Weighted cluster bounds for the spinless model with two repulsions on the two-leg ladder at n = 1/3

Spinless fermions move on an infinite one-dimensional lattice with sites A and B in each cell. Each cell's bonds, with the far end's cell offset in brackets, are of three types:
  α (legs): A–A(1), B–B(1), with t = 1, V = 1
  β (rungs): A–B, with t = 0.7, V = 0.7
  γ (farther pairs): A–B(1), B–A(1), with t = 0, V = 0.75
Each site has five bonds.

  H = Σ_bonds [−t T_ij + V n_i n_j],

with T_ij = c†_i c_j + h.c. and n_i = c†_i c_i. There are n = 1/3 fermions per site, or 2/3 per cell, and e is the ground-state energy per site. How well do clusters of 2 to 14 sites bound e from below?

Bounds are rounded outwards (lower ones down, upper ones up), and a tiny safety margin can shift even round values. Unless stated otherwise, gaps and percentages come from the printed numbers.

Single bonds. First write H as a sum of two-site operators h.
  α, 2 per cell: h = −T_12 + n_1 n_2. With N = 0 to 2 fermions the lowest levels are 0, −1 and 1.
  β, 1 per cell: h = −0.7 T_12 + 0.7 n_1 n_2. The levels are 0, −0.7 and 0.7.
  γ, 2 per cell: h = 0.75 n_1 n_2. The levels are 0, 0 and 0.75.
The minima add, so e ≥ [2 × (−1) − 0.7 + 2 × (0)]/2 = −1.3500.

Upper bounds come from trial states. Uncorrelated sites, filled at random, have energy 7/30. A Hartree–Fock state with about equal densities on all sites gives e ≤ −0.4366. Matrix-product states of bond dimension 16, 40 and 100 give e ≤ −0.4433, −0.4459 and −0.4464. A gap is the distance from a lower bound to −0.4464, relative to the energy 7/30 + 0.4464 ≈ 0.6797 gained over the uncorrelated sites.

Anderson's clusters. Averaging a ground state over the lattice's symmetries keeps its energy and gives equivalent terms equal means. All sites are equivalent. So if a cluster operator h has the same total coefficient, for each type of term, as one cell of H − μ Σ n_i, then 2e − (2/3)μ = ⟨h⟩, which is at least the lowest level λ of h over all sectors of particle number. Each bound has its own best μ, and a cluster's means refer to a mixture of the lowest states of h with the right density. The table gives the lower bound on e when each total is shared equally, and when the shares are optimized. Sites are named by position, so B1 is site B of cell 1.
row | sites | shape | bonds | largest sector | equal weights | optimized | gap | seconds
(a) | A0 B0 A1 | triangle | 1α 1β 1γ | 3 | −1.0595 | −0.9001 | 67% | <0.1
(b) | A0 B0 A1 B1 | complete graph | 2α 2β 2γ | 6 | −0.6934 | −0.6934 | 36% | <0.1
(c) | A0 B0 A1 B1 A2 | five triangles | 3α 2β 3γ | 10 | −0.6315 | −0.5874 | 21% | <0.1
(d) | A0 B0 A1 B1 A2 B2 | eight triangles | 4α 3β 4γ | 20 | −0.5737 | −0.5445 | 14% | <0.1
(e) | A0 B0 A1 B1 A2 B2 A3 | nine triangles | 5α 3β 5γ | 35 | −0.5581 | −0.5098 | 9.3% | 0.2
(f) | A0 B0 A1 B1 A2 B2 A3 B3 | twelve triangles | 6α 4β 6γ | 70 | −0.5385 | −0.5002 | 7.9% | 0.1
(g) | A0 B0 A1 B1 A2 B2 A3 B3 A4 | 13 triangles | 7α 4β 7γ | 126 | −0.5421 | −0.4943 | 7.0% | 0.7
(h) | A0 B0 A1 B1 A2 B2 A3 B3 A4 B4 | 16 triangles | 8α 5β 8γ | 252 | −0.5065 | −0.4819 | 5.2% | 0.5
(i) | A0 B0 A1 B1 A2 B2 A3 B3 A4 B4 A5 B5 | 20 triangles | 10α 6β 10γ | 924 | −0.5083 | −0.4706 | 3.6% | 1
(j) | A0 B0 A1 B1 A2 B2 A3 B3 A4 B4 A5 B5 A6 B6 | 24 triangles | 12α 7β 12γ | 3432 | −0.4919 | −0.4646 | 2.7% | 4
With equal weights (g) and (i) each lose to some smaller cluster. Optimized, (h) with 10 sites beats every equal-weight row.

Number the sites as listed, from 1. Row (a) has bonds α 13, β 12, γ 23. Its optimized weights, at μ = 0, round to
  h = −2 T_13 − 0.7 T_12 + 2 n_1 n_3 + 0.7 n_1 n_2 + 1.5 n_2 n_3 + 0.9 n_1 − 1.1 n_2 + 0.2 n_3.
With 0, 1, 2, … fermions the lowest levels are about 0.00, −1.800, −1.50, 4.20. The proved minimum gives e ≥ −1.8001/2 ≥ −0.9001.

Row (c) has bonds α 13 24 35, β 12 34, γ 14 23 45. Its optimized weights, at μ = 0.06, round to
  h = −0.49 T_13 − 0.21 T_24 − 1.3 T_35 − 0.24 T_12 − 0.46 T_34 + 1.51 n_1 n_3 + 0.12 n_2 n_4 + 0.37 n_3 n_5 + 0.2 n_1 n_2 + 0.5 n_3 n_4 + 0.2 n_1 n_4 + 0.96 n_2 n_3 + 0.34 n_4 n_5 − 0.54 n_1 − 0.23 n_2 + 0.46 n_3 − 0.29 n_4 + 0.48 n_5.
The levels are about 0.00, −1.214, −1.216, −1.05, −0.38, 4.08. The proved minimum gives e ≥ [−1.2156 + 0.06 × 2/3]/2 = −0.5878. A separate certificate, not shown, has less rounded coefficients, and its own minimum over all particle numbers gives −0.5874.

Row (d) has bonds α 13 24 35 46, β 12 34 56, γ 14 23 36 45. Its optimized weights, at μ = −0.13, round to
  h = −2(T_13 + T_24 + T_35 + T_46)/4 − 0.47(T_12 + T_56)/2 − 0.23 T_34 + 2(n_1 n_3 + n_2 n_4 + n_3 n_5 + n_4 n_6)/4 − 0.02(n_1 n_2 + n_5 n_6)/2 + 0.72 n_3 n_4 + 1.5(n_1 n_4 + n_2 n_3 + n_3 n_6 + n_4 n_5)/4 + 0.26(n_3 + n_4)/2.
The levels are about 0.00, −0.88, −1.002, −1.001, −0.61, 1.38, 4.46. The proved minimum gives e ≥ [−1.0023 − 0.13 × 2/3]/2 ≥ −0.5445.

Row (f) has bonds α 13 24 35 46 57 68, β 12 34 56 78, γ 14 23 36 45 58 67. In its certificate, at μ = −0.25, h is the sum over rows of the coefficient times the average of the operators.
operators | equal share | mean at equal shares (uncertified) | optimized coefficient, rounded
T_ij on α bonds, total −2:
  T_13, T_24, T_57, T_68 | 2/3 | 0.61 | −1.02
  T_35, T_46 | 1/3 | 0.40 | −0.98
T_ij on β bonds, total −0.7:
  T_12, T_78 | 1/2 | 0.47 | −0.17
  T_34, T_56 | 1/2 | 0.20 | −0.53
n_i n_j on α bonds, total 2:
  n_1 n_3, n_2 n_4, n_5 n_7, n_6 n_8 | 2/3 | 0.01 | 1.29
  n_3 n_5, n_4 n_6 | 1/3 | 0.04 | 0.71
n_i n_j on β bonds, total 0.7:
  n_1 n_2, n_7 n_8 | 1/2 | 0.06 | 0.06
  n_3 n_4, n_5 n_6 | 1/2 | 0.10 | 0.64
n_i n_j on γ bonds, total 1.5:
  n_1 n_4, n_2 n_3, n_5 n_8, n_6 n_7 | 2/3 | 0.09 | 0.77
  n_3 n_6, n_4 n_5 | 1/3 | 0.09 | 0.73
n_i, total 0.5:
  n_1, n_2, n_7, n_8 | 1/2 | 0.35 | 0.19
  n_3, n_4, n_5, n_6 | 1/2 | 0.31 | 0.31
The levels are about 0.00, −0.77, −0.835, −0.833, −0.62, −0.21, 0.70, 2.28, 4.70. The proved minimum gives e ≥ [−0.8354 − 0.25 × 2/3]/2 ≥ −0.5011. A separate certificate with less rounded coefficients gives −0.5002. Equal weights let ⟨T_12⟩ exceed ⟨T_34⟩ by 0.27, and the optimum brings both to about 0.20.

Reweighting (f) gains 0.0383, or 42% of its gap at equal weights. By the unrounded bounds of separate runs, reweighting only T_ij gives 76% of that gain, only n_i n_j gives 20% and only n_i gives 3%. Reweighting all but T_ij gives 72%, all but n_i n_j gives 95% and all but n_i gives over 99%.

The gap 0.0538 of (f) splits among the terms of H by the difference of their uncertified means:
term | coefficient per site | mean in the bound | in the best trial state | part of the gap
T_ij on α bonds | −1 | 0.561 | 0.501 | 0.060
T_ij on β bonds | −0.35 | 0.204 | 0.249 | −0.016
n_i n_j on α bonds | 1 | 0.022 | 0.035 | 0.013
n_i n_j on β bonds | 0.35 | 0.100 | 0.094 | −0.002
n_i n_j on γ bonds | 0.75 | 0.100 | 0.099 | −0.001

Result: −0.4646 ≤ e ≤ −0.4464, a gap of 2.7%. The lower bound comes from row (j), by a separate certificate that is not shown. The best mean-field energy found, −0.4366, is too high by 0.0098 to 0.0280.